Testing second-order perturbation theory for a quadratic-plus-quartic potential in two dimensions

(a) A particle in two dimensions has H = −∇² + V with V = r⁴/2 + r² (ħ²/2m = 1). E₀ is its lowest energy. Let C be the energy through second order in P = r⁴/2. First order is too high and the second-order term is negative, which suggests E₀ ≥ C. Prove or refute this.
(b) E₀ is its lowest energy with angular momentum ℓ = 2. The rest is as in (a).

Bounds are rounded outwards (lower ones down, upper ones up). Gaps and percentages come from the rounded numbers as printed.

(a) The ground state has no node, so work among radial states. Here ∇²ψ = ψ″ + ψ′/r, with weight r.

Without P the state is φ = e^(−r²/2), at energy 2. Averaging over the normalized φ², ⟨rⁿ⁺²⟩/⟨rⁿ⟩ = (n + 2)/2, so ⟨r²⟩ = 1, ⟨r⁴⟩ = 2, ⟨r⁶⟩ = 6 and ⟨r⁸⟩ = 24. Then the first order is ⟨r⁴/2⟩ = 1. The correction gφ solves −∇²g + 2rg′ = 1 − r⁴/2, and matching powers gives g = −r⁴/16 − r²/4. The second order is
  ⟨g(P − 1)⟩ = ⟨−r⁸/32 − r⁶/8 + r⁴/16 + r²/4⟩ = −3/4 − 3/4 + 1/8 + 1/4 = −9/8
so C = 2 + 1 − 9/8 = 15/8 = 1.875.

For real W(r), integrating ‖ψ′ + Wψ‖² by parts gives H = A†A + U, with A = d/dr + W and U = V + div W − W², where div W = W′ + W/r (it is enough to treat ψ that vanish near r = 0). As A†A ≥ 0, E₀ ≥ inf U, and a number lies under U if the difference can be written with no negative term. With W = ar, U = r⁴/2 + (1 − a²)r² + 2a, and inf U is largest near a = 1.32. For W = 4r/3,
  div W = 8/3 and W² = 16r²/9
  U = r⁴/2 − 7r²/9 + 8/3
  U − 7/3 = r⁴/2 − 7r²/9 + 1/3 = (1/2)(r² − 7/9)² + 5/162 ≥ 0
so E₀ ≥ 7/3 > 2.333. That exceeds C, so the claim is true here.

Upper bound. The mean energy of any trial state is at least E₀. The state ψ = e^(−ar²/2) has ⟨rⁿ⁺²⟩/⟨rⁿ⟩ = (n + 2)/(2a), and kinetic energy a. So ⟨H⟩ = a + 1/a² + 1/a, which has a minimum near a = 1.52, and a = 3/2 gives E₀ ≤ 3/2 + 4/9 + 2/3 = 47/18 < 2.612.

A more flexible state does better. Take ψ = (1 + r²/3)φ with φ = e^(−r²), so that ψ′/φ = −2r³/3 − 4r/3. Averaging over the normalized φ², ⟨rⁿ⁺²⟩/⟨rⁿ⟩ = (n + 2)/4, so ⟨r²⟩ = 1/2, ⟨r⁴⟩ = 1/2, ⟨r⁶⟩ = 3/4 and ⟨r⁸⟩ = 3/2. Then
  norm = ⟨r⁴/9 + 2r²/3 + 1⟩ = 1/18 + 1/3 + 1 = 25/18
  kinetic = ⟨4r⁶/9 + 16r⁴/9 + 16r²/9⟩ = 1/3 + 8/9 + 8/9 = 19/9
  potential = ⟨r⁸/18 + 4r⁶/9 + 7r⁴/6 + r²⟩ = 1/12 + 1/3 + 7/12 + 1/2 = 3/2
and E₀ ≤ (19/9 + 3/2)/(25/18) = 13/5 = 2.6.

So 2.333 ≤ E₀ ≤ 2.600, a gap of 10% of the zero-point energy. Numerically (uncertified) E₀ ≈ 2.5984. On the same scale the lower bound misses it by 10%, and the upper bounds 2.612 and 2.600 by 0.52% and 0.062%. C = 1.875 lies below the numerical E₀ by 28% of that scale.

(b) Writing ψ = r²e^(2iθ)f(r) makes f a radial function in 6 dimensions, with ∇²f = f″ + 5f′/r and weight r⁵.

Without P the state is φ = e^(−r²/2), at energy 6. Averaging over the normalized φ², ⟨rⁿ⁺²⟩/⟨rⁿ⟩ = (n + 6)/2, so ⟨r²⟩ = 3, ⟨r⁴⟩ = 12, ⟨r⁶⟩ = 60 and ⟨r⁸⟩ = 360. Then the first order is ⟨r⁴/2⟩ = 6. The correction gφ solves −∇²g + 2rg′ = 6 − r⁴/2, and matching powers gives g = −r⁴/16 − r²/2. The second order is
  ⟨g(P − 6)⟩ = ⟨−r⁸/32 − r⁶/4 + 3r⁴/8 + 3r²⟩ = −45/4 − 15 + 9/2 + 9 = −51/4
so C = 6 + 6 − 51/4 = −3/4 = −0.75.

For real W(r), integrating ‖f′ + Wf‖² by parts gives H = A†A + U, with A = d/dr + W and U = V + div W − W², where div W = W′ + 5W/r (it is enough to treat f that vanish near r = 0). With W = ar, U = r⁴/2 + (1 − a²)r² + 6a, and inf U is largest near a = 1.67. For W = 3r/2,
  div W = 9 and W² = 9r²/4
  U = r⁴/2 − 5r²/4 + 9
  U − 41/5 = r⁴/2 − 5r²/4 + 4/5 = (1/2)(r² − 5/4)² + 3/160 ≥ 0
so E₀ ≥ 41/5 = 8.2. That exceeds C, so the claim is true here.

Upper bound. The state f = e^(−ar²/2) has ⟨rⁿ⁺²⟩/⟨rⁿ⟩ = (n + 6)/(2a), and kinetic energy 3a. So ⟨H⟩ = 3a + 6/a² + 3/a, which has a minimum near a = 1.80, and a = 7/4 gives E₀ ≤ 21/4 + 96/49 + 12/7 = 1749/196 < 8.9235.

A more flexible state does better. Take f = (1 + r²/2)φ with φ = e^(−9r²/8), so that f′/φ = −9r³/8 − 5r/4. Averaging over the normalized φ², ⟨rⁿ⁺²⟩/⟨rⁿ⟩ = 2(n + 6)/9, so ⟨r²⟩ = 4/3, ⟨r⁴⟩ = 64/27, ⟨r⁶⟩ = 1280/243 and ⟨r⁸⟩ = 10240/729. Then
  norm = ⟨r⁴/4 + r² + 1⟩ = 16/27 + 4/3 + 1 = 79/27
  kinetic = ⟨81r⁶/64 + 45r⁴/16 + 25r²/16⟩ = 20/3 + 20/3 + 25/12 = 185/12
  potential = ⟨r⁸/8 + 3r⁶/4 + 3r⁴/2 + r²⟩ = 1280/729 + 320/81 + 32/9 + 4/3 = 7724/729
and E₀ ≤ (185/12 + 7724/729)/(79/27) = 75851/8532 < 8.8902.

So 8.2000 ≤ E₀ ≤ 8.8902, a gap of 7.8% of the height above the bottom of the well. Numerically (uncertified) E₀ ≈ 8.88583. On the same scale the lower bound misses it by 7.7%, and the upper bounds 8.9235 and 8.8902 by 0.42% and 0.049%. C = −0.75 lies below the numerical E₀ by 108% of that scale.